An electron in a layer with an electric field, a magnetic field and Robin walls: Temple and Lehmann bounds

In effective atomic units, H = −½ d²/dz² + 0.005z + 0.00125(z − 2.5)² acts in the 1D continuum region 0 < z < 10, with ∂ψ/∂z = 0 at z = 0 and ∂ψ/∂z = −0.25ψ at z = 10. The electric force is 0.005, towards the left wall. A magnetic field B = 0.05 lies in the plane of the walls, and the momentum along them centres its parabola at z = 2.5. Enclose E, the second level.

Bounds, including intermediate ones, are rounded outwards (lower ones down, upper ones up). Gaps and percentages come from the printed numbers.

If E < ρ ≤ E₃, the third level, then (H − E)(H − ρ) ≥ 0. That gives Temple's E ≥ ⟨H⟩ − variance/(ρ − ⟨H⟩) whenever ⟨H⟩ < ρ. Since 0.0078125 − 0.00125z + 0.00125z² ≥ 0.0075, and the third level without it is at least 0.2206, E₃ ≥ 0.2281. Rounding down, take ρ = 0.22.

Put z = 10x and write ψ = f(x). On 0 < x < 1,
  Hf = [−16f″ + (25 − 40x + 400x²)f]/3200.
The measure is dx, and f needs f′(0) = 0 and f′(1) = −(5/2)f(1). The first three basis functions are
  f₁ = 9 − 5x²,  Hf₁ = 77/640 − (9/80)x + (139/128)x² + (1/16)x³ − (5/8)x⁴
  f₂ = 11x² − 9x³,  Hf₂ = −11/100 + (27/100)x + (11/128)x² − (133/640)x³ + (119/80)x⁴ − (9/8)x⁵
  f₃ = 13x³ − 11x⁴,  Hf₃ = −(39/100)x + (33/50)x² + (13/128)x³ − (159/640)x⁴ + (141/80)x⁵ − (11/8)x⁶
i, j | ⟨fᵢ, fⱼ⟩ | ⟨fᵢ, Hfⱼ⟩ | ⟨Hfᵢ, Hfⱼ⟩
1, 1 | 56 | 7051/3360 | 1789/14400
1, 2 | 37/4 | 22231/38400 | 31090831/516096000
2, 2 | 97/35 | 6941/24000 | ≈0.0388146043
1, 3 | 2719/420 | 374869/806400 | 28632029/516096000
2, 3 | 53/24 | 2048981/8064000 | ≈0.0377776657
3, 3 | 463/252 | 318989/1344000 | ≈0.0402187518

The 2×2 secular equation ε² − 0.162287ε + 0.00390227 ≈ 0 has roots 0.029356 and 0.13294 (rounded up), so E ≤ 0.13294. Lehmann's vector, which maximizes the Temple bound, is near
  f = f₁ − 8f₂ = 9 − 93x² + 72x³,
  Hf = 3201/3200 − (909/400)x + (51/128)x² + (69/40)x³ − (501/40)x⁴ + 9x⁵,
with ⟨H⟩ = 52943/398400 ≈ 0.13289 and variance 0.001603. Subtracting 0.001603/0.08711 ≈ 0.01840 gives E ≥ 0.1144.
The 3×3 secular equation ε³ − 0.436467ε² + 0.0471535ε − 0.00103170 ≈ 0 has roots 0.029286, 0.12473 and 0.28246 (rounded up), so E ≤ 0.12473. Lehmann's vector is near
  f = 2f₁ − 25f₂ + 14f₃ = 18 − 285x² + 407x³ − 154x⁴,
  Hf = 957/320 − (2487/200)x + (29643/3200)x² + (863/128)x³ − (13413/320)x⁴ + (264/5)x⁵ − (77/4)x⁶,
with ⟨H⟩ ≈ 0.12476 and variance 1.932e-4. Subtracting 1.932e-4/0.09524 ≈ 0.00203 gives E ≥ 0.12273.

More polynomials close the gap, which is given relative to Δ = E₃ − E ≈ 0.146:
functions | Ritz upper | Temple with Ritz's vector | Lehmann lower | gap/Δ | seconds
2 | 0.133 | 0.114 | 0.114 | 0.13 | 0.003
3 | 0.1248 | 0.1227 | 0.1228 | 0.014 | 0.003
4 | 0.12456 | 0.12324 | 0.12360 | 0.0066 | 0.005
5 | 0.124419 | 0.124402 | 0.124405 | 9.6e-5 | 0.007
7 | 0.12441778 | 0.12441756 | 0.12441762 | 1.1e-6 | 0.009
9 | 0.1244177727 | 0.1244177711 | 0.1244177716 | 7.5e-9 | 0.02

The lower bound that each floor gives, with three functions (the last is min Hψ/ψ for a polynomial with two nodes):
floor | ρ | Lehmann
potential's minimum | 0.2281 | 0.12296
local energy | 0.27 | 0.12350
At ρ = 0.22, raising the lower bound from 0.1228 to 0.1244177716 closes 81% of the 3-function gap.

Local-energy bounds on the same level as the outer wall moves:
outer wall's z | lower | upper
7 | 0.16111 | 0.16112
9 | 0.12956 | 0.12957
10 | 0.12441 | 0.12442
13 | 0.12365 | 0.12366